Is there a complete gap above band 2 of a hexagonal lattice with space group P6₃/m?

An atom in the infinite continuum has H = −∇² + V with

V = 1.5 [sin x − sin y − sin(x − y)] sin z + 1.5 [sin(2x − y) − sin(x − 2y) − sin(x + y)] sin z.

The coordinates are the phases bᵢ·r of the cell's reciprocal basis, so ∇² = ∂x² + ∂x∂y + ∂y² + 0.5∂z², with energies in units of ħ²b₁²/2m. Reciprocal vectors G = (h, j, l) have integer entries, and |G|² = h² + hj + j² + 0.5l². Bound Δ = min E₃(k) − max E₂(k), over the whole Brillouin zone of the primitive cell.

Bounds are rounded outwards (lower ones down, upper ones up), and squared distances are rounded up. Percentages and bounds on Δ come from the printed numbers, unless marked “before rounding” or “by slope”.

Term by term V ≥ −(1.5×3 + 1.5×3) = −9, and subdividing the cell proves V ≥ v = −4.37. Treated as separate oscillators (uncertified), the wells give Δ ≈ 0.85.

well at (in units of π) | per primitive cell | V | curvatures κ | quanta √(2κ) | lowest level
(0.77, 0.14, 1/2) | 6 | −4.37 | 2.18, 3.02, 8.02 | 2.09, 2.46, 4.00 | −0.10
(4/3, 2/3, 1/2) | 2 | −3.90 | 1.95, 1.95, 1.95 | 1.97, 1.97, 1.97 | −0.95

Symmetry and time reversal leave 1/12 of the zone, a polyhedron with corners Γ = (0, 0, 0), A = (0, 0, 1/2), K′ = (2/3, −1/3, 0), K = (1/3, 1/3, 0), H′ = (2/3, −1/3, 1/2) and H = (1/3, 1/3, 1/2), where |k|² ≤ 11/24. Plane waves up to a cutoff give upper bounds. On the rest H(k) ≥ d(G) = (|G| − |k|max)² − 4.37. If every d exceeds −0.5, subtracting Σ V|G⟩⟨G|V/(d + 0.5) over them (Schur) gives a lower matrix, whose levels below −0.5 are lower bounds at every k. Where a coarse search puts the edges, the two matrices give:

G² up to | waves | least d | E₂ at Γ | E₃ at K′
2 | 23 | (√3 − 0.677)² − 4.37 ≈ −3.3 | ≤ −0.794, no lower bound | ≤ 0.038, no lower bound
4.5 | 73 | (√5 − 0.677)² − 4.37 ≈ −1.9 | ≤ −1.304, no lower bound | ≤ −0.517, no lower bound
7.5 | 157 | (√8 − 0.677)² − 4.37 ≈ 0.3 | [−1.556, −1.427] | [−0.974, −0.654]
11.5 | 273 | (√12 − 0.677)² − 4.37 ≈ 3.4 | [−1.460, −1.443] | [−0.745, −0.693]
16 | 443 | (√16.5 − 0.677)² − 4.37 ≈ 7.1 | [−1.4497, −1.4482] | [−0.7170, −0.7127]

With 443 waves, the symmetry points and corners show that Δ ≤ −0.712 + 1.45 = 0.738:

k | levels for V = 0 | lower bands, roughly | E₂ | E₃
Γ | 0, 1/2 (×2) | −1.50 | [−1.450, −1.448] | [−0.624, −0.620]
A | 1/8 (×2), 9/8 (×14) | −1.47 | [−1.475, −1.472] | [−0.620, −0.615]
M = (1/2, 0, 0) | 1/4 (×2), 3/4 (×6) | −1.47 | [−1.460, −1.456] | [−0.701, −0.697]
K′ | 1/3 (×3) | −1.46 | [−1.466, −1.462] | [−0.717, −0.712]
L = (1/2, 0, 1/2) | 3/8 (×4) | −1.46 | [−1.467, −1.463] | [−0.676, −0.671]
H′ | 11/24 (×6) | −1.46 | [−1.466, −1.461] | [−0.677, −0.670]

In between, use that H(k) − |k|² is affine in k. Cut the domain into eight cells and freeze the two lowest states of each centre. Their top Ritz value is at least E₂ and convex in k, so the corners prove E₂ ≤ −1.303:

corners (worst 6 cells) | top Ritz value there
Γ, A, H′, H | −1.311, −1.400, −1.303, −1.303
Γ, K′, K, (1/6, 1/6, 1/4) | −1.341, −1.311, −1.355, −1.419
(1/6, 1/6, 1/4), K′, (1/3, −1/6, 1/4), H | −1.418, −1.322, −1.418, −1.327
(1/6, 1/6, 1/4), K′, K, (1/2, 0, 1/4) | −1.395, −1.337, −1.381, −1.444
Γ, K′, (1/3, −1/6, 1/4), (1/6, 1/6, 1/4) | −1.369, −1.337, −1.442, −1.398
(1/3, −1/6, 1/4), (1/2, 0, 1/4), H′, H | −1.402, −1.444, −1.385, −1.344

For E₃, cut the domain afresh, and in each cell add to the lower matrix a large multiple of the projector on the centre's two lowest states. That has rank two, so the least eigenvalue μ is still at most E₃. For any point c, μ − |k − c|² is concave in k, so its least value at the corners bounds the whole cell. With rounded entries this gives E₃ ≥ −0.872:

corners (worst 6 cells) | μ there | c | squared distance to c | least difference
(1/6, 1/6, 1/4), K′, K, H | −0.690, −0.799, −0.736, −0.699 | (0.53, −0.06, 0.18) | 0.104, 0.073, 0.133, 0.168 | −0.872
(1/3, −1/6, 1/4), K′, H′, H | −0.694, −0.734, −0.695, −0.767 | (0.49, 0.02, 0.27) | 0.089, 0.131, 0.121, 0.101 | −0.868
(1/6, 1/6, 1/4), K′, (1/3, −1/6, 1/4), H | −0.681, −0.764, −0.688, −0.740 | (0.51, −0.02, 0.24) | 0.089, 0.103, 0.079, 0.128 | −0.868
(1/3, −1/6, 0), K′, K, (1/6, 1/6, 1/4) | −0.696, −0.765, −0.772, −0.683 | (0.5, 0.01, 0) | 0.089, 0.089, 0.079, 0.115 | −0.854
Γ, A, (1/3, −1/6, 1/4), H | −0.652, −0.647, −0.683, −0.785 | (0.22, 0.22, 0.32) | 0.197, 0.162, 0.121, 0.055 | −0.849
(1/3, −1/6, 1/4), A, H′, H | −0.676, −0.687, −0.733, −0.763 | (0.38, 0.03, 0.5) | 0.082, 0.157, 0.111, 0.081 | −0.844

Conversely, E₂ ≥ −1.4497 at Γ and E₃ ≤ −0.7127 at K, so Δ ≤ 0.7370. The slack is the distance to that, as a share of its size. Now bisect the worst cell repeatedly, each half keeping its parent's bound if that is better. Here the corner values and distances aren't rounded. For comparison, the last column uses only that √(E + 4.37) has slope at most 1 in k, with at least as many cells.

cells | max E₂ ≤ | min E₃ ≥ | Δ ≥ | slack | time | Δ ≥, by slope
3 + 3 | −1.266 | −0.889 | 0.377 | 49% | 0.5 s | −2.281
8 + 8 | −1.303 | −0.869 | 0.434 | 41% | 1.6 s | −2.042
40 + 40 | −1.407 | −0.748 | 0.659 | 11% | 8.6 s | −0.778
200 + 200 | −1.435 | −0.719 | 0.716 | 2.8% | 42 s | −0.265
800 + 200 | −1.4467 | −0.7181 | 0.7286 | 1.1% | 64 s | 0.102

So 0.7286 ≤ Δ ≤ 0.7370, and the gap is complete. Before rounding, the cutoff's uncertainty in the two levels behind the upper bound makes up 68% of this interval. The cells that could still hold the edges are too spread out to locate them. The oscillator estimate is about 1.2 times the gap.

The same proof at other depths gives:

V scaled by | max E₂ | min E₃ | Δ
0.25 | [0.269, 0.275] | [0.279, 0.281] | [0.004, 0.012]
0.5 | [−0.225, −0.219] | [0.102, 0.106] | [0.321, 0.331]
0.75 | [−0.810, −0.801] | [−0.232, −0.230] | [0.569, 0.580]
1 | [−1.4497, −1.4467] | [−0.7181, −0.7127] | [0.7286, 0.7370]